⁹⁴Ru in the f5/2–p3/2–p1/2–g9/2 shell model with a surface delta force

⁹⁴Ru is modelled as 16 protons outside an inert ⁷⁸Ni core, in the finite basis of the orbits 0f5/2, 1p3/2, 1p1/2 and 0g9/2 at ε = 0, 1.1, 2.5 and 4 MeV. They interact only through the surface delta force −4πA δ(Ω₁₂), with all radial integrals set to 1 and A = 0.3 MeV. Bound the ground-state energy E, the lowest of 6,161 levels.

Bounds are rounded outwards (lower ones down, upper ones up). Gaps come from the printed numbers, and each set of other percentages is rounded to sum to 100%, counting any unlisted rest.

Some diagonal elements of the interaction V, in MeV:
p3/2–p3/2, J = 0, 2: −0.60, −0.12
p3/2–p1/2, J = 1, 2: 0, −0.24
p3/2–g9/2, J = 3…6: −0.57, 0, −0.18, 0
p1/2–p1/2, J = 0: −0.30
p1/2–g9/2, J = 4, 5: 0, −0.27
g9/2–g9/2, J = 0, 2, 4, 6, 8: −1.50, −0.36, −0.19, −0.11, −0.06
Between J = 0 pairs in f5/2, p3/2, p1/2, g9/2, V ≈ [−0.90, −0.73, −0.52, −1.16; −0.73, −0.60, −0.42, −0.95; −0.52, −0.42, −0.30, −0.67; −1.16, −0.95, −0.67, −1.50].

Average over all determinants of (f5/2)⁶ (p3/2)⁴ (p1/2)² (g9/2)⁴. Pair counts times means of the unrounded V are 15·(−0.180) for f5/2–f5/2, 24·(−0.150) for f5/2–p3/2, 12·(−0.150) for f5/2–p1/2, 24·(−0.150) for f5/2–g9/2, 6·(−0.200) for p3/2–p3/2, 8·(−0.150) for p3/2–p1/2, 16·(−0.150) for p3/2–g9/2, 1·(−0.300) for p1/2–p1/2, 8·(−0.150) for p1/2–g9/2 and 6·(−0.167) for g9/2–g9/2. With Σε = 25.4, this centroid, which E can't exceed, is about 6.40.

H is the sum over 120 pairs of V + (ε₁ + ε₂)/15, whose lowest eigenvalues are at least −3.018 (J = 0⁺), −1.174 (J = 2⁺), −0.471 (J = 4⁺), −0.320 (J = 3⁻), −0.270 (J = 5⁻) and −0.174 (J = 7⁻). So E ≥ 120·(−3.018) ≥ −362.16. By Yang's bound one pair state holds at most 16·8/(2·22) = 32/11 pairs, so filling the multiplets gives E ≥ (32/11)·(−3.018) + (160/11)·(−1.174) + (288/11)·(−0.471) + (224/11)·(−0.320) + 32·(−0.270) + 24·(−0.174) ≥ −57.52.

Minimizing ⟨H⟩ over two-body density matrices that obey necessary conditions gives a lower bound. Coupled to good angular momentum, the matrix has 65 entries. D, Q and G require ⟨O†O⟩ ≥ 0 for O = aa, a†a† and a†a, and T1 and T2 require ⟨O†O + OO†⟩ ≥ 0 for a†a†a† and a†a†a, in blocks labelled by the rank and parity of O. Where a row's optimum clearly violates a block not yet imposed, one is named.
conditions | blocks, largest size | E ≥ | gap | violated eigenvalue | time
D | 13, 6 | −362.041 | 11901% | G(1⁺): −12 | 20 ms
DQ | 26, 6 | −32.128 | 1155% | G(1⁺): −1.5 | 30 ms
DG | 29, 9 | 2.602 | 24% | Q(0⁺): −0.23 | 60 ms
DQG | 42, 9 | 3.220 | 3.6% | T2(3/2⁺): −0.21 | 60 ms
+T1 | 63, 16 | 3.223 | 3.5% | T2(3/2⁺): −0.073 | 0.1 s
+T2 | 88, 50 | 3.298 | 1.0% | – | 0.8 s
From above, Hartree–Fock (0.2 s) gives 5.823, seniority 0 (15 states, 7 ms) gives 3.367 and diagonalization in the better parity sector (3,103 states, 0.3 s) gives 3.330. So 3.298 ≤ E ≤ 3.330 MeV, with the lower bound from the +T2 row, whose own certificate isn't printed. Gaps to that upper bound are shares of 3.070 MeV, the trial state's gain below the centroid.

In the trial state, the DQG certificate's squares make up its gap of 0.110 MeV (Q 64%, G 32%, D 4%). Of its 16 G blocks, these matter most. Listed, from unrounded values, are the lowest eigenvalue at the DQ optimum, the MeV lost if the block is dropped, its squares' value in the trial state, and the main transitions in its leading square.
block | eigenvalue | loss | value | transitions
(1⁺) | −1.53 | 0.32 | 0.005 | 41% p3/2→f5/2, 23% f5/2→p3/2, 21% f5/2→f5/2
(3⁺) | −1.53 | 0.11 | 0.01 | 34% f5/2→f5/2, 32% p1/2→f5/2, 15% p3/2→f5/2
(3⁻) | −1.06 | 0.050 | 0.005 | 63% g9/2→p3/2, 32% g9/2→f5/2
(2⁻) | −0.94 | 0.049 | 0.003 | 96% g9/2→f5/2
(5⁻) | −1.25 | 0.033 | 0.004 | 45% g9/2→f5/2, 36% g9/2→p1/2, 12% g9/2→p3/2
(4⁻) | −1.25 | 0.026 | 0.004 | 53% g9/2→p1/2, 20% g9/2→f5/2, 19% g9/2→p3/2
(2⁺) | −0.88 | 0.010 | 0.002 | 40% p3/2→f5/2, 24% f5/2→p3/2, 17% p1/2→p3/2

The orbits' occupations (uncertified), and the number of pairs in the fullest J = 0 state, with I the total spin:
optimum | f5/2 | p3/2 | p1/2 | g9/2 | pairs | ⟨I²⟩
DQ | 5.09 | 3.25 | 1.49 | 6.18 | 15.38 | −423.0
DQG | 5.88 | 3.86 | 1.82 | 4.44 | 2.00 | 0.0
+T1 | 5.88 | 3.86 | 1.82 | 4.44 | 2.00 | 0.0
+T2 | 5.88 | 3.87 | 1.83 | 4.42 | 1.99 | 0.1
Hartree–Fock | 6.00 | 4.00 | 2.00 | 4.00 | 1.00 | 16.0
seniority 0 | 5.88 | 3.87 | 1.81 | 4.44 | 2.03 | 0
diagonalization | 5.89 | 3.87 | 1.82 | 4.43 | 2.01 | 0

With ⟨H⟩ ≤ 3.34 (just above the upper bound) added, the last rung proves that the lowest state has, on average, 5.80 to 5.94 nucleons in f5/2, 3.77 to 3.94 in p3/2, 1.69 to 1.93 in p1/2 and 4.27 to 4.60 in g9/2. So p1/2 holds at least 0.07 fewer than the 2 of simple filling.